Which operators carry a lower bound: 4 electrons in 4 orbitals of thiirene with its C2–H5 bond stretched to 2.55 Å

Thiirene (C₂H₂S, SMILES C1=CS1, with its heavy atoms numbered from the left), with its C2–H5 bond stretched from 1.06 to 2.55 Å. Bond lengths in Å: C2–S 1.84. We keep 4 electrons in 4 localized RHF/cc-pVDZ orbitals, and freeze the other 26. Filled in the mean field: 1 = σ(S–C2–H5), 2 = σ(C2–H5). Empty: 3 = σ*(C2–H5), 4 = σ*(C2–S).

Let a_p and b_p remove an up and a down electron from orbital p, and E_pq = a_p†a_q + b_p†b_q. Then H = Σ h_pq E_pq + ½ Σ (pq|rs) (E_pq E_rs − δ_qr E_ps) is defined by these rounded integrals, with h_pq = h_qp and (pq|rs) = (qp|rs) = (rs|pq). Any others are set to zero. That can drop small repulsion integrals, apart from their mean field, which we add to h. With that and the rounding, this H is only a model of the active space. Energies are in millihartree.
h11 = −1650, h22 = −1601, h33 = −1235, h44 = −1175, h12 = −188, h13 = 60, h14 = −180, h23 = −229, h24 = −78, h34 = 6
(11|11) = 452, (11|22) = 339, (11|33) = 292, (11|44) = 444, (22|22) = 458, (22|33) = 395, (22|44) = 366, (33|33) = 431, (33|44) = 293, (44|44) = 492
(12|12) = 52, (13|13) = 50, (14|14) = 107, (23|23) = 133, (24|24) = 33, (34|34) = 25
(11|12) = 73, (11|13) = −49, (11|14) = 22, (11|23) = 52, (11|24) = 33, (11|34) = 9, (22|12) = 13, (22|13) = 13, (22|14) = 93, (22|23) = 94, (22|24) = 18, (22|34) = −27, (33|12) = −30, (33|13) = 51, (33|14) = 53, (33|23) = −5, (33|24) = 2, (33|34) = −26, (44|12) = 74, (44|13) = −62, (44|14) = 56, (44|23) = 101, (44|24) = 34, (44|34) = −5
(12|13) = −30, (12|14) = 6, (12|23) = 37, (12|24) = 28, (12|34) = 18, (13|14) = 13, (13|23) = −47, (13|24) = 5, (13|34) = −3, (14|23) = 50, (14|24) = 22, (14|34) = −31, (23|24) = 5, (23|34) = −15, (24|34) = 12

E₀ is the lowest energy of this finite-basis H for 4 electrons with total spin 0. ⟨H⟩ is linear in the moments γ_pq = ⟨E_pq⟩ and Γ(pq|rs) = ⟨E_pq E_rs⟩ − δ_qr γ_ps, the spin-free one- and two-electron reduced density matrices (RDMs). As H is real, we can take the state to be real, with γ_pq = γ_qp and Γ(pq|rs) = Γ(rs|pq) = Γ(qp|sr). Minimizing ⟨H⟩ over all values of the moments that meet a chosen set of necessary conditions is a semidefinite program, and gives a lower bound (the variational 2-RDM method, or bootstrap).

Our operators are the excitations E_pq, the triplet excitations M_pq = √6 b_p†a_q, the singlet pairs S_pq = b_q a_p + b_p a_q, the triplet pairs T_pq = √6 a_q a_p, the hole pairs S† and T†, and c_p = √2 a_p and c†. The square roots only clear fractions. Averaging a state over all directions of its spin leaves γ and Γ unchanged, so we always do so, for trial states too. Then γ and Γ determine the averages of our operators' products. Normal ordering gives
⟨E_pq†E_rs⟩ = δ_pr γ_qs + Γ(qp|rs)
⟨M_pq†M_rs⟩ = 3δ_pr γ_qs − Γ(qp|rs) − 2Γ(qs|rp)
⟨S_pq†S_rs⟩ = Γ(pr|qs) + Γ(ps|qr)
⟨T_pq†T_rs⟩ = Γ(pr|qs) − Γ(ps|qr)
For holes, add 2δ_pq w_rs + 2δ_rs w_pq − δ_ps w_rq − δ_rq w_ps to each Γ(pq|rs), where w = δ − γ.

The N-representability conditions that we impose are:
- Sum rules, two for the number of electrons and one for the total spin: R = Σ γ_pp − 4, R_pq = Σ_r Γ(pq|rr) − 3γ_pq and V_pq = Σ_r Γ(pr|rq) are zero.
- Box bounds: 0 ≤ γ_pp ≤ 2, 0 ≤ Γ(pp|qq) ≤ 4, and any other γ is within ±1 and Γ within ±2.
- ⟨A†A⟩ ≥ 0 for each single operator A above.
- The square O†O has ⟨O†O⟩ ≥ 0 for every real combination O of the operators in a chosen basis, so that their moment matrix ⟨A†B⟩ is positive semidefinite. It has a block for each type of operator, and the constant 1 counts as type E. Complete blocks give the P (S, T), Q (S†, T†) and G (E, M) conditions.

This H is small enough to diagonalize, so we do that first. To make a trial state, we take the main kets of the exact lowest state, and optimize and round their amplitudes. This trial state, which we don't normalize, gives an upper bound. In its kets, pq creates the singlet pair a_p†b_q† + a_q†b_p†, and pp creates a_p†b_p†.
ψ = 500|11 22⟩ − 152|11 33⟩ − 74|12 33⟩ − 47|22 33⟩ − 44|22 44⟩ − 37|11 23⟩ − 20|14 23⟩ + 20|33 44⟩ − 13|22 34⟩ + 12|12 44⟩ − 9|11 24⟩ + 9|14 22⟩ − 8|11 44⟩ − 7|14 33⟩ − 6|13 24⟩ + 6|23 44⟩ + 4|24 33⟩
Its energy is U ≈ −4417.271, and its correlation energy, counted from its first ket, is 77. The orbitals hold 1.92, 1.79, 0.27 and 0.03 electrons, each rounded separately. By the gap we mean U minus the lower bound, and by a gain or loss a rise or fall of the lower bound. We also use E₀ to judge our progress and decide when to stop.

We start with all 73 operators in the basis. The bound is then −4418.660, and the gap is 1.389. Adding the T1 and T2 conditions as well, ⟨O†O + OO†⟩ ≥ 0 for every cubic O, would leave 0.180. The question is which of our operators the bound needs, if we let the gap grow to a limit of about 16. Choices are made before rounding, and ties or very near ties are broken arbitrarily. Gains, losses and computed bounds follow from the rounded gaps, so a very small gain or loss shows as zero. Moments, matrix entries, weights and other diagnostics are each rounded from unrounded values, so they can disagree in the last digits, or show as zero when small. Numbers are computed in floating point unless they are called proved. Proved bounds are rounded outwards, and the windows between them come from the printed numbers, as do percentages. By the minimizer we mean the optimal moments, taken near their analytic centre if they aren't unique.

Leaving aside the smallest blocks:
block | operators | gap without it | gap with no other block
E | 17 | 57.6 | 42.8
M | 16 | 1.944 | 335
S | 10 | 3.40 | 1027
S† | 10 | 3.14 | 891
T | 6 | 1.389 | 5919
T† | 6 | 1.389 | 5919

The dual solution is a certificate: it writes ⟨H⟩ as the bound plus nonnegative terms, such as weighted squares. A term's slack is its value in ψ, so the slacks add up to the gap and show where the bound, or ψ, falls short. In a tight certificate, an operator's square can therefore have a large weight only if the operator nearly annihilates ψ. A certificate's split into squares isn't unique, so squares that we quote in different places can come from different splits.

These are some of the certificate's main squares:
weight | operator | slack
251 | E14 + 0.31 E24 + 0.27 E23 + 0.2 E22 + … | 0.29
171 | E33 + 0.77 E22 + 0.45 E13 − 1.97 + … | 0.25
62 | E23 − 0.56 E24 + 0.33 E32 − 0.28 E13 + … | 0.24
53 | M33 + 0.84 M22 − 0.48 M34 − 0.4 M21 + … | 0.12
37 | S11† + 0.8 S12† − 0.31 S13† + 0.23 S22† + … | 0.07
24 | S33 − 0.69 S23 + 0.44 S13 − 0.3 S34 + … | 0.06
7.1 | M23 − 0.67 M22 − 0.49 M11 + 0.33 M24 + … | 0.04
Since E14 takes an electron from the nearly empty σ*(C2–S), it nearly annihilates ψ, and its square averages to only 0.028 there.
The sum E22 + E33 counts the electrons in σ(C2–H5) and σ*(C2–H5) together, and that number fluctuates much less than its parts: its variance is 0.068 in ψ, against 0.45 for E33 alone.
To see why E23 and E32 go together, note that E23|11 33⟩ = E32|11 22⟩. These kets have amplitudes −152 and 500 in ψ, so they cancel in E23 + 0.3 E32. Its square averages to 0.068 in ψ, against 0.23 for E23 alone.

Losses from leaving out sum rules instead: the R_pp → 0.000; the other R_pq → 0.000; the spin rules → 0.153; all but R → 0.186.

We first remove the whole of blocks T, T†, c and c†, which leaves a gap of 1.415. We then try removing each operator in turn, and drop E44, M24, M44 and S24, which add little. That leaves a gap of 1.429. From here we remove one operator at a time. Removing an operator is like adding an infinite ε to its diagonal entry in the moment matrix. As ε grows, the bound falls at the rate Z, the operator's diagonal entry in the certificate's Gram matrix. But Z shrinks as other operators take over, at first over the range r = −Z/(dZ/dε). So Zr is a rough guide to the loss. It is usually too low, and far too low if the others can't take over fully. One extra solve gives Z and r for every operator, from the interior-point solver's Hessian on the central path at a barrier weight of gap/200. The first time, we try every removal by solving again. After that we try the four with the least Zr, five at random, and those that lost least when last tried. We take the one that loses least, and the tables show it with a random sample of the others that we tried.

Next we remove these, with the gap after each: M31 → 1.462; M14 → 1.487.

With 47 operators left, the gap is 1.487. We try 9 removals, and show 8.
operator | Z | r | Zr | loss
E11 | 11 | 0.10 | 1.1 | 1.361
E24 | 60 | 0.041 | 2.5 | 3.15
M23 | 1.4 | 0.027 | 0.038 | 0.068
M41 | 0.0088 | 3.2 | 0.028 | 0.040
S14 | 5.2 | 0.012 | 0.062 | 0.131
S22 | 2.1 | 0.21 | 0.44 | 1.85
S23 | 20 | 0.012 | 0.24 | 1.232
S34 | 22 | 0.015 | 0.33 | 0.381
We remove M41, which moves an electron from σ(S–C2–H5) to σ*(C2–S) and flips its spin.

With 46 operators left, the gap is 1.527. We try 11 removals, and show 8.
operator | Z | r | Zr | loss
E32 | 17 | 0.45 | 7.7 | 23.63
E43 | 0.20 | 0.21 | 0.042 | 0.065
M23 | 1.1 | 0.028 | 0.031 | 0.056
M32 | 0.15 | 0.73 | 0.11 | 0.189
M43 | 0.14 | 0.56 | 0.078 | 0.141
S33 | 25 | 0.017 | 0.43 | 1.297
S13† | 6.8 | 0.011 | 0.075 | 0.384
S44† | 0.58 | 1.2 | 0.70 | 1.343
We remove M23, which moves an electron from σ*(C2–H5) to σ(C2–H5) and flips its spin.

With 45 operators left, the gap is 1.583. We try 10 removals, and show 8.
operator | Z | r | Zr | loss
E43 | 0.14 | 0.21 | 0.029 | 0.041
M13 | 2.9 | 0.074 | 0.21 | 0.439
M21 | 8.3 | 0.18 | 1.5 | 1.85
M43 | 0.13 | 0.57 | 0.074 | 0.133
S14 | 4.6 | 0.010 | 0.046 | 0.104
S22 | 2.0 | 0.21 | 0.42 | 1.84
S12† | 33 | 0.016 | 0.53 | 1.83
S24† | 2.6 | 0.066 | 0.17 | 0.355
We remove E43, which moves an electron from σ*(C2–H5) to σ*(C2–S). That makes S33 matter more: its loss rises from 1.371 to 1.97.

Next we remove S14, which leaves a gap of 1.737.

With 43 operators left, the gap is 1.737. We try 11 removals, and show 6.
operator | Z | r | Zr | loss
M11 | 4.7 | 0.025 | 0.12 | 0.284
M33 | 51 | 0.039 | 2.0 | 2.28
M42 | 0.079 | 5.0 | 0.40 | 0.695
M43 | 0.091 | 0.58 | 0.053 | 0.087
S44 | 56 | 0.037 | 2.1 | 5.94
S33† | 1.8 | 0.064 | 0.12 | 1.47
We remove M43, which moves an electron from σ*(C2–H5) to σ*(C2–S) and flips its spin.

Next we remove M32, which leaves a gap of 1.992.

With 41 operators left, the gap is 1.992. We try 11 removals, and show 6.
operator | Z | r | Zr | loss
1 | 695 | 0.0054 | 3.8 | 4.33
M11 | 3.3 | 0.028 | 0.092 | 0.220
M22 | 48 | 0.10 | 4.8 | 2.39
M42 | 0.070 | 5.2 | 0.36 | 0.670
S22 | 1.4 | 0.25 | 0.35 | 1.87
S13† | 5.9 | 0.013 | 0.077 | 0.714
We remove M11, which flips the spin in σ(S–C2–H5).
The new minimizer has Γ(23|32) = −0.034 (−0.040 in ψ; coefficient 133 in ⟨H⟩, counting every term with this moment). For A = M22, B = M33, C = M11 and D = M21,
⟨A†A⟩ = 3γ22 − 3Γ(22|22) = 0.1473
⟨A†B⟩ = −Γ(22|33) − 2Γ(23|32) = −0.0505, ⟨B†B⟩ = 3γ33 − 3Γ(33|33) = 0.0455
⟨A†C⟩ = −Γ(11|22) − 2Γ(12|21) = −0.1125, ⟨B†C⟩ = −Γ(11|33) − 2Γ(13|31) = 0.0065, ⟨C†C⟩ = 3γ11 − 3Γ(11|11) = 0.1224
⟨A†D⟩ = 3γ12 − 3Γ(12|22) = 0.2101, ⟨B†D⟩ = −Γ(12|33) − 2Γ(13|32) = −0.0071, ⟨C†D⟩ = −3Γ(11|12) = −0.206, ⟨D†D⟩ = 3γ11 − 2Γ(11|22) − Γ(12|21) = 0.50
So O = A + B + 0.6C − 0.16D has ⟨O†O⟩ = −0.0039, against 0.016 in ψ.

Next we remove S12, which leaves a gap of 2.408.

With 39 operators left, the gap is 2.408. We try 10 removals, and show 8.
operator | Z | r | Zr | loss
E12 | 19 | 0.054 | 1.0 | 2.25
E31 | 5.3 | 1.6 | 8.5 | 6.28
E41 | 4.0 | 1.8 | 7.2 | 10.67
M13 | 3.0 | 0.14 | 0.42 | 0.74
S23 | 4.8 | 0.014 | 0.067 | 2.36
S34 | 6.9 | 0.012 | 0.083 | 0.137
S14† | 12 | 0.0090 | 0.11 | 0.454
S22† | 39 | 0.29 | 11 | 7.57
We remove S34, which takes a singlet pair from σ*(C2–H5) and σ*(C2–S).
The new minimizer has Γ(23|34) = 0.020 (−0.004 in ψ; coefficient −30 in ⟨H⟩), Γ(34|43) = −0.012 (−0.002 in ψ; coefficient 25 in ⟨H⟩), Γ(24|33) = 0.016 (0.006 in ψ; coefficient 4 in ⟨H⟩), Γ(22|33) = 0.123, Γ(23|32) = −0.036, Γ(23|33) = 0.050, Γ(33|33) = 0.25, Γ(33|34) = −0.011 and Γ(33|44) = 0.017. For O = S34 − 0.5 S23 + 0.1 S33,
⟨O†O⟩ = [Γ(33|44) + Γ(34|43)] + 0.25[Γ(22|33) + Γ(23|32)] + 0.02Γ(33|33) − [Γ(23|34) + Γ(24|33)] + 0.4Γ(33|34) − 0.2Γ(23|33) = 0.0050 + 0.0218 + 0.0050 − 0.0360 − 0.0044 − 0.0100 = −0.0186, against 0.021 in ψ.

With 38 operators left, the gap is 2.545. We try 10 removals, and show 6.
operator | Z | r | Zr | loss
E32 | 17 | 1.5 | 26 | 29.3
E41 | 4.0 | 1.9 | 7.6 | 10.67
M12 | 3.8 | 0.085 | 0.32 | 0.60
S22 | 0.36 | 2.1 | 0.76 | 1.61
S14† | 11 | 0.014 | 0.15 | 0.45
S24† | 3.1 | 0.057 | 0.18 | 0.51
We remove S14†, which puts a singlet pair into σ(S–C2–H5) and σ*(C2–S).
The new minimizer has Γ(22|24) = −0.046 (−0.032 in ψ; coefficient 36 in ⟨H⟩) and γ24 = −0.023 (−0.028 in ψ; coefficient −156 in ⟨H⟩). For A = S22†, B = S14†, C = S24† and D = S33†,
⟨A†A⟩ = 4 − 4γ22 + 2Γ(22|22) = 0.339
⟨A†B⟩ = 2Γ(12|42) = 0.0037, ⟨B†B⟩ = 2 − γ11 − γ44 + Γ(11|44) + Γ(14|41) = 0.061
⟨A†C⟩ = −2γ24 + 2Γ(22|24) = −0.046, ⟨B†C⟩ = −γ12 + Γ(12|44) + Γ(14|42) = −0.100, ⟨C†C⟩ = 2 − γ22 − γ44 + Γ(22|44) + Γ(24|42) = 0.197
⟨A†D⟩ = 2Γ(23|23) = −1.052, ⟨B†D⟩ = 2Γ(13|43) = −0.023, ⟨C†D⟩ = 2Γ(23|43) = 0.025, ⟨D†D⟩ = 4 − 4γ33 + 2Γ(33|33) = 3.44
So O = A + 0.9B + 0.6C + 0.3D has ⟨O†O⟩ = −0.022, against 0.019 in ψ.

Next we remove these, with the gap after each: S24† → 3.48; M42 → 3.94.

With 35 operators left, the gap is 3.94. We try 12 removals, and show 7.
operator | Z | r | Zr | loss
M12 | 4.4 | 0.10 | 0.44 | 0.74
M13 | 1.6 | 0.13 | 0.21 | 0.37
M34 | 4.4 | 0.10 | 0.44 | 1.88
S23 | 2.4 | 0.016 | 0.038 | 1.87
S33 | 1.2 | 0.28 | 0.34 | 18.55
S44 | 35 | 0.11 | 3.9 | 25.54
S11† | 53 | 0.28 | 15 | 7.78
We remove M13, which moves an electron from σ*(C2–H5) to σ(S–C2–H5) and flips its spin.
The new minimizer has Γ(33|44) = 0.033 (0.012 in ψ) and Γ(13|43) = −0.023 (−0.008 in ψ; coefficient −6 in ⟨H⟩). For A = M34, B = M12, C = M13 and D = M21,
⟨A†A⟩ = 3γ44 − 2Γ(33|44) − Γ(34|43) = 0.050
⟨A†B⟩ = −Γ(12|43) − 2Γ(13|42) = 0.018, ⟨B†B⟩ = 3γ22 − 2Γ(11|22) − Γ(12|21) = 0.093
⟨A†C⟩ = −3Γ(13|43) = 0.069, ⟨B†C⟩ = 3γ23 − 2Γ(11|23) − Γ(12|31) = −0.007, ⟨C†C⟩ = 3γ33 − 2Γ(11|33) − Γ(13|31) = 0.190
⟨A†D⟩ = −Γ(12|34) − 2Γ(14|32) = −0.102, ⟨B†D⟩ = −3Γ(12|12) = −0.180, ⟨C†D⟩ = −3Γ(12|13) = 0.046, ⟨D†D⟩ = 3γ11 − 2Γ(11|22) − Γ(12|21) = 0.524
So O = A + 0.5B − 0.4C + 0.4D has ⟨O†O⟩ = −0.015, against 0.075 in ψ.

Next we remove S13†, which leaves a gap of 4.98.

With 33 operators left, the gap is 4.98. We try 10 removals, and show 7.
operator | Z | r | Zr | loss
E21 | 37 | 0.26 | 10 | 33.2
E31 | 5.9 | 2.2 | 13 | 8.42
E33 | 169 | 0.43 | 73 | 147.4
M12 | 5.8 | 0.11 | 0.64 | 0.97
S22 | 0.33 | 2.1 | 0.69 | 1.53
S33 | 1.1 | 0.21 | 0.23 | 19.88
S22† | 35 | 0.45 | 16 | 6.45
We remove M12, which moves an electron from σ(C2–H5) to σ(S–C2–H5) and flips its spin.
The new minimizer has Γ(12|12) = 0.067 (0.051 in ψ; coefficient 52 in ⟨H⟩) and Γ(33|44) = 0.05 (0.01 in ψ). For A = M12, B = M34 and C = M21,
⟨A†A⟩ = 3γ22 − 2Γ(11|22) − Γ(12|21) = 0.074
⟨A†B⟩ = −Γ(12|43) − 2Γ(13|42) = 0.014, ⟨B†B⟩ = 3γ44 − 2Γ(33|44) − Γ(34|43) = 0.030
⟨A†C⟩ = −3Γ(12|12) = −0.202, ⟨B†C⟩ = −Γ(12|34) − 2Γ(14|32) = −0.112, ⟨C†C⟩ = 3γ11 − 2Γ(11|22) − Γ(12|21) = 0.51
So O = A + 0.9B + 0.6C has ⟨O†O⟩ = −0.056, against 0.12 in ψ.

With 32 operators left, the gap is 5.95. We try 9 removals, and show 7.
operator | Z | r | Zr | loss
E12 | 27 | 0.063 | 1.7 | 102.3
E13 | 64 | 0.13 | 8.3 | 40.0
E22 | 101 | 0.22 | 22 | 154.3
M34 | 5.9 | 0.080 | 0.47 | 1.55
S22 | 0.39 | 2.0 | 0.78 | 1.68
S33 | 1.3 | 0.17 | 0.22 | 19.77
S22† | 36 | 0.36 | 13 | 5.58
We remove M34, which moves an electron from σ*(C2–S) to σ*(C2–H5) and flips its spin.
The new minimizer has Γ(33|44) = 0.06 (0.01 in ψ) and Γ(14|32) = 0.060 (0.034 in ψ; coefficient 100 in ⟨H⟩). For A = M34, B = M22 and C = M21,
⟨A†A⟩ = 3γ44 − 2Γ(33|44) − Γ(34|43) = 0.019
⟨A†B⟩ = −Γ(22|34) − 2Γ(23|42) = 0.000, ⟨B†B⟩ = 3γ22 − 3Γ(22|22) = 0.13
⟨A†C⟩ = −Γ(12|34) − 2Γ(14|32) = −0.125, ⟨B†C⟩ = 3γ12 − 3Γ(12|22) = 0.21, ⟨C†C⟩ = 3γ11 − 2Γ(11|22) − Γ(12|21) = 0.49
So O = A − 0.6B + 0.5C has ⟨O†O⟩ = −0.063, against 0.092 in ψ.

With 31 operators left, the gap is 7.50. We try 12 removals, and show 6.
operator | Z | r | Zr | loss
E11 | 21 | 0.25 | 5.3 | 363
E12 | 28 | 0.056 | 1.6 | 101.7
S13 | 5.0 | 0.14 | 0.70 | 11.45
S12† | 34 | 0.057 | 1.9 | 4.55
S23† | 20 | 0.089 | 1.8 | 2.84
S34† | 0.74 | 1.3 | 1.0 | 1.52
We remove S34†, which puts a singlet pair into σ*(C2–H5) and σ*(C2–S). That makes E32 matter more: its loss rises from 42.1 to 64.4.
The new minimizer has Γ(13|24) = −0.10 (0.03 in ψ; coefficient 10 in ⟨H⟩) and Γ(14|23) = −0.19 (−0.12 in ψ; coefficient 100 in ⟨H⟩). For A = S12†, B = S34† and C = S33†,
⟨A†A⟩ = 2 − γ11 − γ22 + Γ(11|22) + Γ(12|21) = 0.075
⟨A†B⟩ = Γ(13|24) + Γ(14|23) = −0.29, ⟨B†B⟩ = 2 − γ33 − γ44 + Γ(33|44) + Γ(34|43) = 1.72
⟨A†C⟩ = 2Γ(13|23) = 0.48, ⟨B†C⟩ = −2γ34 + 2Γ(33|34) = −0.02, ⟨C†C⟩ = 4 − 4γ33 + 2Γ(33|33) = 3.43
So O = A + 0.2B − 0.1C has ⟨O†O⟩ = −0.033, against 0.051 in ψ.

With 30 operators left, the gap is 9.02. We try 11 removals, and show 6.
operator | Z | r | Zr | loss
E41 | 5.0 | 1.9 | 10 | 17.65
M33 | 21 | 0.11 | 2.3 | 1.74
S11 | 0.68 | 2.3 | 1.6 | 2.88
S22 | 0.37 | 1.9 | 0.70 | 1.67
S33 | 1.7 | 0.10 | 0.17 | 21.0
S44† | 0.65 | 2.1 | 1.4 | 2.25
We remove S22, which takes a singlet pair from σ(C2–H5).
The new minimizer has Γ(24|24) = −0.148 (−0.03 in ψ; coefficient 33 in ⟨H⟩), Γ(34|34) = −0.015 (0.010 in ψ; coefficient 25 in ⟨H⟩), Γ(11|11) = 1.88, Γ(12|12) = 0.07, Γ(13|13) = −0.18, Γ(14|14) = −0.20, Γ(22|22) = 1.73, Γ(23|23) = −0.53, Γ(33|33) = 0.24 and Γ(44|44) = 0.030. For O = S44 + 0.6 S33 + 0.3 S22 + 0.2 S11,
⟨O†O⟩ = 2Γ(44|44) + 0.72Γ(33|33) + 0.18Γ(22|22) + 0.08Γ(11|11) + 2.4Γ(34|34) + 1.2Γ(24|24) + 0.8Γ(14|14) + 0.72Γ(23|23) + 0.48Γ(13|13) + 0.24Γ(12|12) = 0.695 (diagonal) − 0.825 (cross terms) = −0.130, against 0.083 in ψ.

Next we remove S23, which leaves a gap of 11.60.

With 28 operators left, the gap is 11.60. We try 9 removals, and show 6.
operator | Z | r | Zr | loss
E12 | 27 | 0.045 | 1.2 | 103.0
E34 | 67 | 0.092 | 6.2 | 474
M22 | 31 | 0.11 | 3.4 | 1.57
M33 | 16 | 0.093 | 1.5 | 1.57
S11 | 0.59 | 2.3 | 1.4 | 2.43
S11† | 39 | 0.22 | 8.6 | 6.26
We remove M22, which flips the spin in σ(C2–H5).
The new minimizer has Γ(23|32) = −0.009 (−0.040 in ψ; coefficient 133 in ⟨H⟩) and Γ(12|22) = 0.007 (0.018 in ψ; coefficient 26 in ⟨H⟩). For A = M22, B = M33 and C = M21,
⟨A†A⟩ = 3γ22 − 3Γ(22|22) = 0.123
⟨A†B⟩ = −Γ(22|33) − 2Γ(23|32) = −0.076, ⟨B†B⟩ = 3γ33 − 3Γ(33|33) = 0.07
⟨A†C⟩ = 3γ12 − 3Γ(12|22) = 0.233, ⟨B†C⟩ = −Γ(12|33) − 2Γ(13|32) = 0.00, ⟨C†C⟩ = 3γ11 − 2Γ(11|22) − Γ(12|21) = 0.51
So O = A + 0.7B − 0.4C has ⟨O†O⟩ = −0.054, against 0.026 in ψ.

Next we remove these, with the gap after each: M21 → 13.17; M33 → 13.17.

With 25 operators left, the gap is 13.17. We try 9 removals, and show 6.
operator | Z | r | Zr | loss
1 | 484 | 0.016 | 7.7 | 131.5
E12 | 47 | 0.027 | 1.3 | 103.0
E42 | 1.4 | 1.6 | 2.2 | 4.15
S11 | 0.69 | 2.0 | 1.4 | 2.37
S33 | 0.89 | 1.9 | 1.7 | 20.0
S23† | 20 | 0.10 | 2.0 | 4.15
We remove S11, which takes a singlet pair from σ(S–C2–H5).
The new minimizer has Γ(34|34) = −0.054 (0.01 in ψ; coefficient 25 in ⟨H⟩), Γ(14|14) = −0.27 (−0.17 in ψ; coefficient 107 in ⟨H⟩), Γ(11|11) = 1.87, Γ(13|13) = −0.16, Γ(33|33) = 0.23 and Γ(44|44) = 0.029. For O = S44 + 0.3 S33 + 0.2 S11,
⟨O†O⟩ = 2Γ(44|44) + 0.18Γ(33|33) + 0.08Γ(11|11) + 1.2Γ(34|34) + 0.8Γ(14|14) + 0.24Γ(13|13) = 0.058 + 0.041 + 0.150 − 0.065 − 0.216 − 0.038 = −0.070, against 0.068 in ψ.

Every removal that we try now would take the gap past our limit, so we stop. A check of all the removals shows that the cheapest, of E42, would raise it to 19.49. We end with these 24 operators, for which the bound is −4432.81 and the gap is 15.54:
Block E: all but E43 and E44
Block S: S13, S33, S44
Block S†: all but S13†, S14†, S24† and S34†

Losses don't add. Two operators that can stand in for each other lose more together than the sum, and two that need each other lose less. We try a random 40 of the 200 pairs that share an orbital or a block. These are the three that lose most relative to the sum, the two that lose least, and three more at random:
A | B | without A | without B | without both
E22 | S22† | 215.6 | 17.4 | 310
E24 | E33 | 91.3 | 666 | 831
E24 | E42 | 91.3 | 3.95 | 422
E31 | E41 | 26.3 | 30.5 | 102.0
E41 | S13 | 30.5 | 8.62 | 150.4
E42 | S22† | 3.95 | 17.4 | 89.7
S11† | S44† | 11.69 | 9.74 | 14.5
S22† | S23† | 17.4 | 4.97 | 17.8

For comparison, a greedy search upwards from an empty basis picks these, with the gap after each: M13 and M23 → 5417; M33 → 4643; M12 → 4141; M22 → 3547; M42 → 3045; M14 → 2667; M31 → 2297; M43 → 1976; M32 → 1591; M24 → 1218; M34 → 830; M11 → 612; M41 → 458; M21 → 335; S14 and S23 → 198.8; S13 and S33 → 126.3; E14, E23, E32 and E41 → 72.5; S24 → 60.9.

For a proof in whole numbers, we take the conditions that we chose, and leave out operators or split blocks wherever that loses little. We then search for whole numbers near their sum-of-squares certificate for 10⟨H⟩, by lattice reduction and simulated annealing, having found nothing good enough for 2⟨H⟩ or 4⟨H⟩. Each Gram matrix Z below is given by its lower triangle. It is positive semidefinite, since in Gaussian elimination every pivot is positive, and so Σ Z_AB ⟨A†B⟩ ≥ 0.

1: 4168
E14: −90 2366
E33: −2211 −13 1361
E23: 1493 424 −751 1275
E24: 524 334 −360 −35 1041
E13: −1322 52 866 −265 50 944
E12: 576 158 −434 236 262 −114 787
E22: −1345 311 809 −297 −158 609 18 643
E34: −107 −392 −210 −150 213 −30 180 −150 606
E21: 873 9 −606 191 218 −467 6 −455 180 381
E11: −592 −264 216 −359 −82 20 −283 −13 210 48 286
E32: 636 354 −360 471 25 −209 97 −154 −66 134 −131 210
E41: 40 387 −14 146 74 45 51 62 −76 −14 −76 76 73
E31: −373 85 224 −199 40 158 −43 141 −33 −93 28 −76 8 57
E42: 34 78 −44 25 75 10 59 −2 44 18 −12 15 15 0 12
Pivots: 4168, 2364, 187, 637, 783, 188, 523, 2.8, 22, 2.0, 0.09, 0.39, 0.11, 0.15, 0.18

S44: 272
S13: −117 54
S33: 49 −21 9
Pivots: 272, 3.7, 0.17

S11†: 399
S22†: 127 300
S12†: 177 −22 271
S23†: 105 237 0 211
S33†: 46 97 −31 72 36
S44†: 74 45 34 38 14 16
Pivots: 399, 260, 169, 22, 0.14, 0.11

Single squares, with |O|² = O†O: 457|T23†|²
Sum rules: −8360 R + 1960 R11 + 1480 R12 − 1240 R13 + 1114 R14 + 1185 R22 + 2020 R23 + 848 R24 + 474 R33 − 240 R34 + 2450 R44 − 784 V11 − 258 V12 + 164 V13 + 6 V14 − 138 V22 − 186 V23 − 168 V24 + 229 V33 + 140 V34 − 585 V44
Subtract the averages of all these from 10⟨H⟩. For example, these coefficients of 10⟨H⟩ split as follows:
γ12: −3760 = 1300 (E) − 620 (S†) − 4440 (sum rules)
γ23: −4580 = 2716 (E) − 1236 (S†) − 6060 (sum rules)
Γ(11|23): 1040 = −980 (E) + 2020 (sum rules)
Γ(12|21): 520 = 1168 (E) + 271 (S†) − 922 (sum rules) + 3 (remainder)
Γ(13|23): −940 = −816 (E) − 124 (S†)
Γ(14|14): 1070 = 774 (E) + 296 (S†)
Γ(22|23): 1880 = −902 (E) + 948 (S†) + 1834 (sum rules)
Γ(23|23): 1330 = 942 (E) + 388 (S†)
The remainder is −44318 − 6γ11 − 4γ22 + 11γ44 + 30Γ(11|44) + 3Γ(12|21) + 5Γ(22|33) + 25Γ(22|44) + Γ(33|33) + 6Γ(33|44) − 2Γ(34|34) + 19Γ(44|44), which by the box bounds is at least −44348.
So E₀ ≥ −44348/10. The computed bound was −4432.81, so this shorter proof gives up 1.99.

With the trial state, we have proved −4434.80 ≤ E₀ ≤ −4417.27, a window of 17.53, or 23% of ψ's correlation energy. Our earlier diagonalization gave E₀ ≈ −4417.45, so the lower bound is off by 17.35 and the upper by 0.18.